Charge transfer with four strictly correlated electrons on 7 sites of a triangular lattice

A finite lattice model has four electrons, at most one per site. Along two unit vectors at 60°, the sites are A (1,0), B (0,1), C (6,0), D (5,1), E (6,1), F (4,2), G (5,2):

   A         C
  B         D E
           F G

The Coulomb pair energy 60/r is rounded to w = 60, 35, 30, 14, 13, 12, 11, 11, 10 at squared distances r² = 1, 3, 4, 19, 21, 25, 28, 31, 36. For 0 ≤ x ≤ 0.8 the mean occupations are ρ = A 0.7, B 0.4, C 0.2 + x, D 0.5, E 0.55, F 0.65, G 1 − x. A plan is a mixture of configurations (lists of occupied sites) with these means, and V(x) is the least mean repulsion of any plan.

The pair energies are
   B  C  D  E  F  G
A 60 12 13 11 14 11
B    11 12 10 13 11
C       60 60 30 35
D          60 60 60
E             35 60
F                60

Lower bounds. For a potential u on the sites, let c be the least of repulsion minus summed u over the 35 configurations. Averaging over a plan gives V(x) ≥ c + Σ u_i ρ_i(x), a line of slope u_C − u_G. Each u below is optimal at the stated x, and a configuration that attains c is in brackets.
1. At x = 0, u = (2, 0, 19, 75, 48, 51, 74) has c = 167 − 151 = 16 (ABDG) and Σuρ = 176.25 − 55x, so V ≥ 192.25 − 55x.
2. At x = 0.8, u = (3, 0, 50, 75, 48, 21, 23) has c = 168 − 128 = 40 (ABCD) and Σuρ = 112.65 + 27x, so V ≥ 152.65 + 27x.
3. Lines 1 and 2 cross at x ≈ 0.48, where u = (3, 0, 25, 56, 49, 27, 49) has c = 166 − 108 = 58 (ABDE) and Σuρ = 128.6 − 24x, so V ≥ 186.6 − 24x.
4. Lines 1 and 3 cross at x ≈ 0.18, where u = (2, 0, 19, 52, 48, 28, 51) has c = 167 − 105 = 62 (ABDG) and Σuρ = 126.8 − 32x, so V ≥ 188.8 − 32x.
5. Lines 2 and 3 cross at x ≈ 0.67, where u = (3, 0, 25, 56, 29, 27, 29) has c = 166 − 88 = 78 (ABDE) and Σuρ = 97.6 − 4x, so V ≥ 175.6 − 4x.
6. Lines 3 and 4 cross at x ≈ 0.28, where u = (2, 0, 21, 52, 48, 26, 49) has c = 166 − 102 = 64 (ABDE) and Σuρ = 123.9 − 28x, so V ≥ 187.9 − 28x.
7. Lines 2 and 5 cross at x ≈ 0.74, where u = (3, 0, 26, 51, 24, 21, 23) has c = 168 − 80 = 88 (ABCD) and Σuρ = 82.65 + 3x, so V ≥ 170.65 + 3x.
8. Lines 3 and 6 cross at x ≈ 0.33, where u = (2, 0, 24, 55, 48, 26, 49) has c = 166 − 105 = 61 (ABDE) and Σuρ = 126 − 25x, so V ≥ 187 − 25x.
9. Lines 5 and 7 cross at x ≈ 0.71, where u = (3, 0, 25, 51, 24, 22, 24) has c = 140 − 52 = 88 (ABCG) and Σuρ = 84.1 + x, so V ≥ 172.1 + x.

Upper bounds. At both ends, and wherever the highest line changes, a plan attains it:
x = 0: 0.3 AEFG + 0.25 ADEG + 0.15 BCFG + 0.15 BDFG + 0.1 ABDG + 0.05 ACFG costs 0.3·191 + 0.25·215 + 0.15·160 + 0.15·216 + 0.1·167 + 0.05·162 = 192.25.
Lines 1 and 4, x = 3.45/23 = 0.15: 0.25 ADEG + 0.2 ACFG + 0.15 AEFG + 0.15 BCFG + 0.15 BDEF + 0.1 ABDG costs 0.25·215 + 0.2·162 + 0.15·191 + 0.15·160 + 0.15·190 + 0.1·167 = 184.
Lines 4 and 6, x = 0.9/4 = 0.225: 0.35 ACFG + 0.25 ADEG + 0.225 BDEF + 0.075 ABEG + 0.075 BCFG + 0.025 ABDG costs 0.35·162 + 0.25·215 + 0.225·190 + 0.075·163 + 0.075·160 + 0.025·167 = 181.6.
Lines 6 and 8, x = 0.9/3 = 0.3: 0.35 ACFG + 0.25 ADEG + 0.15 BDEF + 0.1 ABDE + 0.1 BCFG + 0.05 BCEF costs 0.35·162 + 0.25·215 + 0.15·190 + 0.1·166 + 0.1·160 + 0.05·159 = 179.5.
Lines 8 and 3, x = 0.4: 0.35 ACFG + 0.15 ADEG + 0.15 BCEF + 0.15 BDEF + 0.1 ABDE + 0.1 ACDG costs 0.35·162 + 0.15·215 + 0.15·159 + 0.15·190 + 0.1·166 + 0.1·191 = 177.
Lines 3 and 5, x = 11/20 = 0.55: 0.25 ACDG + 0.2 ACFG + 0.15 ACEF + 0.15 BCEF + 0.15 BDEF + 0.1 ABDE costs 0.25·191 + 0.2·162 + 0.15·162 + 0.15·159 + 0.15·190 + 0.1·166 = 173.4.
Lines 5 and 9, x = 3.5/5 = 0.7: 0.3 ACEF + 0.25 ACDG + 0.15 BCDF + 0.15 BCEF + 0.1 ABDE + 0.05 ACFG costs 0.3·162 + 0.25·191 + 0.15·186 + 0.15·159 + 0.1·166 + 0.05·162 = 172.8.
Lines 9 and 7, x = 1.45/2 = 0.725: 0.35 ACEF + 0.25 ACDG + 0.175 BCDF + 0.125 BCEF + 0.075 ABDE + 0.025 ABCG costs 0.35·162 + 0.25·191 + 0.175·186 + 0.125·159 + 0.075·166 + 0.025·140 = 172.825.
Lines 7 and 2, x = 18/24 = 0.75: 0.35 ACEF + 0.25 ACDG + 0.15 BCDF + 0.15 BCEF + 0.05 ABCD + 0.05 ABDE costs 0.35·162 + 0.25·191 + 0.15·186 + 0.15·159 + 0.05·168 + 0.05·166 = 172.9.
x = 0.8: 0.4 ACEF + 0.2 ACDG + 0.15 BCDF + 0.1 ABCD + 0.1 BCEF + 0.05 BCDE costs 0.4·162 + 0.2·191 + 0.15·186 + 0.1·168 + 0.1·159 + 0.05·213 = 174.25.
Mixing neighbouring plans attains it in between, so V is exact throughout. Its greatest sag below its end-to-end chord is 6.48, and relative to that the largest gap was 144% with 2 lines, 36% with 3 or 4, 3.6% with 5 or 6, 1.2% with 7 and 0.55% with 8.

At a kink two potentials are optimal, so their difference stops a combination of counts n from fluctuating:
x | slope | in every optimal plan
0.15 | −55 → −32 | n(DFG) = 2
0.225 | −32 → −28 | n(C) − n(FG) = −1
0.3 | −28 → −25 | n(CD) = 1
0.4 | −25 → −24 | n(BG) = 1
0.55 | −24 → −4 | n(EG) = 1
0.7 | −4 → 1 | n(ABC) = 2
0.725 | 1 → 3 | n(C) − n(FG) = 0
0.75 | 3 → 27 | n(CDE) = 2
For any bias b between 3 and 27, V(x) − bx is least at x = 0.75.